Two electrons in a tilted box with two barriers, in one dimension

Two electrons (ħ = m = 1) move in the continuum between hard walls at x = ±5, in the potential v(x) = 0.5χ[−2, −1] + 0.1x + 4χ[1, 2], where χ is 1 on its interval and 0 elsewhere. They have the softened Coulomb repulsion w(r) = 1/√(r² + 0.25). E is the lowest singlet, and E′ the lowest triplet.

Bounds, including those on w, one-electron levels and Onsager's cost, are rounded outwards (lower ones down, upper ones up). Gaps come from the printed numbers.

The lowest one-electron levels are:
orbital | free wavenumber | energy to first order in v | certified at least
1 | (1/10)π | 0.049 + 0.710 | −0.015
2 | (1/5)π | 0.197 + 0.580 | 0.401
3 | (3/10)π | 0.444 + 0.083 | 0.764
4 | (2/5)π | 0.790 + 0.726 | 1.001
Dropping w gives E ≥ −2 × 0.015 = −0.030, and w ≥ w(10) ≥ 0.099 raises that to 0.069.

Onsager: w is positive definite, so the two electrons with countercharges 0.6 and 0.4 at −3.25 and −0.5 have energy ≥ 0, self-terms included. In place of their repulsion, v gains 0.6w(|x + 3.25|) + 0.4w(|x + 0.5|), at a cost of ½(2 + 0.6² + 0.4²)w(0) + 0.24w(2.75) ≤ 2.606. The new levels give E ≥ 2 × 0.916 − 2.606 = −0.774, worse than dropping w.

A preliminary trial state gives E ≤ 0.74. Bazley's inequality w ≥ P[P(w + c)⁻¹P]⁻¹P − c holds for any projection P and shift c > 0. If P keeps the orbital products with energy under the cutoff 0.74 + c, all others stay at or above 0.74, and a finite matrix gives the bound. For the orbitals (1,1) alone, ⟨w⟩ ≈ 1.090 would become 1/1.138 − 0.05 ≈ 0.829 at c = 0.05. The cutoff 0.79 keeps (1,1), (1,2) and (1,3), where 1/(w + 0.05) ≈ [[1.138, −0.363, 0.009], [−0.363, 1.710, −0.118], [0.009, −0.118, 4.656]]. From unrounded entries and orbital energies, H becomes [[0.865, 0.200, 0.003], [0.200, 0.966, 0.016], [0.003, 0.016, 0.916]], which gives 0.708. The best trial state's main configurations in the first eight orbitals have these uncertified weights.
orbitals | energy | in that matrix's lowest state | in the best trial state
(1,1) | −2 × 0.015 = −0.030 | 0.6207 | 0.4932
(1,2) | −0.015 + 0.401 = 0.386 | 0.3781 | 0.3712
(2,2) | 2 × 0.401 = 0.802 | left out | 0.0814
(1,4) | −0.015 + 1.001 = 0.986 | left out | 0.0456
(2,4) | 0.401 + 1.001 = 1.402 | left out | 0.0040
(1,3) | −0.015 + 0.764 = 0.749 | 0.0011 | 0.0026
(4,4) | 2 × 1.001 = 2.002 | left out | 0.0013
all others | – | 0.0001 | 0.0007

Rayleigh–Ritz gives upper bounds, and gaps are relative to w's effect, 0.767.
c | cutoff | states | lower | upper | gap | time
0.05 | 0.79 | 3 | 0.70 | 0.89 | 25% | 50 ms
1 | 1.74 | 8 | 0.7345 | 0.7408 | 0.82% | 70 ms
3 | 3.74 | 22 | 0.73644 | 0.73737 | 0.12% | 50 ms
10 | 10.74 | 76 | 0.73677 | 0.73688 | 0.014% | 70 ms
30 | 30.74 | 232 | 0.736794 | 0.736834 | 0.0052% | 0.14 s
So 0.736794 ≤ E ≤ 0.736834. The trial state has ⟨w⟩ ≈ 0.485 and largest natural occupations 1.591, 0.401, 0.008, under 0.001.

The same method encloses the other state.
state | bound without w | main orbitals and weight | lower | upper | minus E
lowest triplet | 0.386 | (1,2), 97% | 0.792504 | 0.792552 | [0.055670, 0.055758]

Other repulsions give:
w | E | E′ − E
0.1/√(r² + 0.25) | [0.07834, 0.07836] | [0.35251, 0.35257]
0.25/√(r² + 0.25) | [0.22718, 0.22721] | [0.26733, 0.26741]
0.5/√(r² + 0.25) | [0.43905, 0.43908] | [0.15830, 0.15838]
1.5/√(r² + 0.25) | [0.95165, 0.95171] | [0.02077, 0.02090]